Delsarte–Yudin bounds for 13 particles on the sphere S² with the harmonic contact repulsion max(0, 1 − r/1.7)²

N = 13 classical particles lie on the unit sphere in ℝ³, and r is the chord between two. The energy E sums max(0, 1 − r/1.7)² over all 78 pairs, and E₀ is its minimum. Particles may coincide.

Bounds, including those on the energy's second difference in N, are rounded outwards (lower ones down, upper ones up). Gaps and the slack on the trial come from the printed bounds.

Write max(0, 1 − r/1.7)² as f(t), with t = x·y = 1 − r²/2. The zonal polynomials of S² are P₁ = t, P₂ = (3t² − 1)/2, P₃ = (5t³ − 3t)/2, P₄ = (35t⁴ − 30t² + 3)/8, P₅ = (63t⁵ − 70t³ + 15t)/8, … By the addition theorem, each structure factor S_k = 1 + (2/13) Σ_pairs P_k(t) is a sum of squares. For h = Σ c_k P_k,
E = 84.5 c₀ − 6.5 h(1) + Σ_pairs (f − h) + 6.5 Σ_(k≥1) c_k S_k,
so E₀ ≥ 84.5 c₀ − 6.5 h(1) if h ≤ f and c₁, c₂, … ≥ 0. Numerically f = 0.120 + 0.257 P₁ + 0.215 P₂ + 0.112 P₃ + 0.0569 P₄ + 0.0411 P₅ + 0.0294 P₆ + 0.0203 P₇ + 0.0168 P₈ + … No coefficient with 1 ≤ k ≤ 20 is below −10⁻⁵.

Linear programs find h, and interval arithmetic proves h ≤ f. The dual optimum (uncertified) gives a particle w partners at each contact point t, and its first negative S_k shows the least degree worth trying next.
degree | t (w) with w ≥ 0.01 | f(t) | lower bound | next S_k ≤ −0.002 (k ≤ 30) | seconds
1 | −0.083 (12) | 0.018 | 1.40 | S₂ = −4.9 | 0.03
2 | −1 (2.9), 0.212 (9.1) | 0, 0.068 | 4.03 | S₃ = −4.6 | 0.04
3 | −0.692 (4.1), −0.383 (1.9), 0.426 (6) | 0, 0.0005, 0.137 | 5.3501 | S₄ = −1.8 | 0.03
4 | −0.887 (2), −0.329 (5), 0.491 (5) | 0, 0.002, 0.165 | 5.3979 | S₈ = −1.6 | 0.03
8 | −1 (0.63), −0.786 (1.7), −0.317 (4.7), 0.491 (5) | 0, 0, 0.002, 0.165 | 5.4023 | S₉ = −1.5 | 0.03
11 | −0.962 (1.1), −0.69 (1.1), −0.363 (4.2), 0.015 (0.73), 0.496 (4.8) | 0, 0, 0.001, 0.03, 0.168 | 5.4152 | S₁₄ = −0.53 | 0.04
15 | −0.953 (1.3), −0.634 (1.3), −0.375 (3.3), −0.132 (1.3), 0.494 (4.9) | 0, 0, 0.001, 0.013, 0.167 | 5.4168 | S₂₁ = −1.1 | 0.06
21 | −0.97 (0.88), …, −0.392 (3.4), −0.183 (1.1), 0.047 (0.33), 0.496 (4.8) | 0, …, 0.0003, 0.009, 0.035, 0.168 | 5.4172 | S₂₇ = −0.79 | 0.08
30 | −0.978 (0.59), …, −0.215 (0.86), −0.081 (0.62), 0.146 (0.09), 0.495 (4.8) | 0, …, 0.007, 0.018, 0.053, 0.167 | 5.4174 | – | 0.1

The best of 300 descents has, numerically, the point group Cs, 9 kinds of site and the Delaunay coordinations 4 (×1), 5 (×10), 6 (×2), with t from −1 to 0.607. Its S_k start 0.00029, 0.00066, 0.018, 0.014, 0.26, 3.3, 1.6, 0.40. Its verified energy gives 5.4174 ≤ E₀ ≤ 5.4461. Random positions average 9.392, so the correlation energy (the amount that the upper bound saves) is 3.946. Relative to the correlation energy, the gap is 103% at degree 1, 36% at 2, 2.4% at 3, 1.2% at 4, 1.1% at 8, 0.78% at 11, 0.74% at 15, 0.73% at 21 and 0.73% at 30.

A short certificate is exactly
h = 0.10716 + 0.2208 P₁ + 0.1641 P₂ + 0.0573 P₃ + 0.0066 P₄ + 0.0007 P₅ + 0.0022 P₈ + 0.0016 P₉,
with h ≤ f proved on 21 subintervals. It has h(1) = 0.56046 against f(1) = 1, so E₀ ≥ 5.4120. Its slack on the trial is 0.0341. From unrounded values, the S_k supply 47.1% of that, including S₂ (2.1%), S₃ (19.5%), S₅ (3.5%), S₈ (16.9%) and S₉ (2.1%). The table shares out the rest, assigning the trial's pairs to the nearest local minimum of f − h.
t | P₁, P₂, P₃, P₄, P₅, P₈, P₉ | f | h | pairs | share of slack
−0.952 | −0.952, 0.859, −0.729, 0.57, −0.393, −0.119, 0.247 | 0 | −0.00016 | 8 | 5.3%
−0.692 | −0.692, 0.218, 0.21, −0.418, 0.352, 0.313, −0.254 | 0 | −0.00003 | 8 | 3.1%
−0.363 | −0.363, −0.302, 0.425, −0.043, −0.312, −0.283, 0.103 | 0.00083 | 0.00078 | 25 | 11.2%
0.014 | 0.014, −0.5, −0.021, 0.374, 0.026, 0.272, 0.034 | 0.03026 | 0.03019 | 6 | 3.9%
0.496 | 0.496, −0.131, −0.439, −0.283, 0.099, −0.085, −0.271 | 0.16762 | 0.16762 | 31 | 29.4%

The same h gives E₀ ≥ 0.05358N² − 0.28023N for every N.
N | lower | upper
11 | 3.4006 | 3.4391
12 | 4.3527 | 4.3661
13 | 5.4120 | 5.4461
14 | 6.5784 | 6.6170
15 | 7.8520 | 7.9075
With the best bounds for 13, this puts E₀(14) − 2E₀(13) + E₀(12) between 0.03 and 0.15.